The hyperfine ground state of a trapped electron with 42 nuclei

A spin 1/2, S₁, has H = Σ A S₁·I (model values, MHz) with 6 × ¹⁹F (I = 1/2, A = 50), 12 × ³⁹K (I = 3/2, A = 20), 12 × ²³Na (I = 3/2, A = 6) and 12 × ²³Na (I = 3/2, A = 1). Bound the lowest energy E₀.

Bounds are rounded outwards (lower ones down, upper ones up), term by term in the sums for δ. Errors come from the printed bounds.

E₀ is at least the sum of the minima of H's parts, and for spins a ≤ b a dot product lies between −a(b+1) and ab. Nucleus by nucleus, E₀ ≥ −6×50×(1/2)×(1/2 + 1) − 12×20×(1/2)×(3/2 + 1) − 12×6×(1/2)×(3/2 + 1) − 12×1×(1/2)×(3/2 + 1) = −630.

Call the groups' total spins S₂ to S₅. A star of bonds has no sign problem, so by Perron–Frobenius the ground state has each at its largest size, K = 6×1/2 = 3 for S₂, 12×3/2 = 18 for S₃, 12×3/2 = 18 for S₄ and 12×3/2 = 18 for S₅. Lieb–Mattis gives its total spin, S = |3 + 18 + 18 + 18 − 1/2| = 113/2. The collinear state gives E₀ ≤ −(1/2)×(50×3 + 20×18 + 6×18 + 1×18) = −318, and group by group E₀ ≥ −50×(1/2)×(3 + 1) − 20×(1/2)×(18 + 1) − 6×(1/2)×(18 + 1) − 1×(1/2)×(18 + 1) = −356.5.

Slice the couplings into nested layers, each with one coupling to a sum of spins S(…):
  30 S₁·S₂ ≥ −30×(1/2)×(3 + 1) = −60
  14 S₁·S(2,3) ≥ −14×(1/2)×(21 + 1) = −154
  5 S₁·S(2,3,4) ≥ −5×(1/2)×(39 + 1) = −100
  S₁·S(2,3,4,5) ≥ −1×(1/2)×(57 + 1) = −29
So E₀ ≥ −343.

For spin 1/2 and A > 0 the ground state has every group up and the central spin down, mixed with single flip-flops. Its energy is −ΣAK/2 − δ, where the secular equation reads δ = Σ A²K/(2ΣAK + 2δ − A). Here 2ΣAK = 1272 and A²K = 50²×3 = 7500, 20²×18 = 7200, 6²×18 = 648, 1²×18 = 18. The right side falls with δ, so upper and lower bounds alternate, starting from half the largest A:
  δ ≤ 25 gives δ ≥ 7500/1272 + 7200/1302 + 648/1316 + 18/1321 ≥ 5.89 + 5.52 + 0.49 + 0.01 = 11.91
  δ ≥ 11.91 gives δ ≤ 7500/1245.82 + 7200/1275.82 + 648/1289.82 + 18/1294.82 ≤ 6.03 + 5.65 + 0.51 + 0.02 = 12.21
  δ ≤ 12.21 gives δ ≥ 7500/1246.42 + 7200/1276.42 + 648/1290.42 + 18/1295.42 ≥ 6.017 + 5.64 + 0.502 + 0.013 = 12.172
  δ ≥ 12.172 gives δ ≤ 7500/1246.344 + 7200/1276.344 + 648/1290.344 + 18/1295.344 ≤ 6.018 + 5.642 + 0.503 + 0.014 = 12.177
So E₀ ≥ −(1272/4 + 12.177) = −330.177, and E₀ ≤ −330.172.

From above, couple spins of sizes a and b to c (a ⊗ b → c), step by step. In a coupled state Sᵢ acts as gᵢS(X) (projection theorem), with g = 1 at first. Joining X to Y adds the energy G times the product S(X)·S(Y), where G = Σ A gᵢgⱼ over the bonds between them:
  Align S(2,3) to 21: g = 1/7 for spin 3 and 6/7 for spin 18.
  Align S(4,5) to 36: g = 1/2.
  S₁ with S(2,3), 1/2 ⊗ 21 → 41/2: product (440.75 − 0.75 − 462)/2 = −11, G = 50×(1/7) + 20×(6/7) = 170/7, energy −1870/7; g scales by (0.75 − 11)/440.75 = −1/43 and 44/43.
  S(1,2,3) with S(4,5), 41/2 ⊗ 36 → 113/2: product (3248.75 − 440.75 − 1332)/2 = 738, G = 6×(−1/43)×(1/2) + 1×(−1/43)×(1/2) = −7/86, energy −2583/43.
So E₀ ≤ −1870/7 − 2583/43 < −327.21, with S = 113/2.

Diagonalizing 5 states certifies −330.1748 ≤ E₀ ≤ −330.1747 MHz. Measured from the upper end, and relative to the 12.1747 that it gains below the collinear state, the errors are 2463% for nuclei, 216% for groups, 105% for layers, 0.019% for δ's lower bound on E₀ and 24% for the coupled state. At total Sᶻ = 113/2, ⟨Sᶻ⟩ ≈ −0.481 for S₁, 2.991 for S₂, 17.991 for S₃, 17.999 for S₄ and 18.000 for S₅.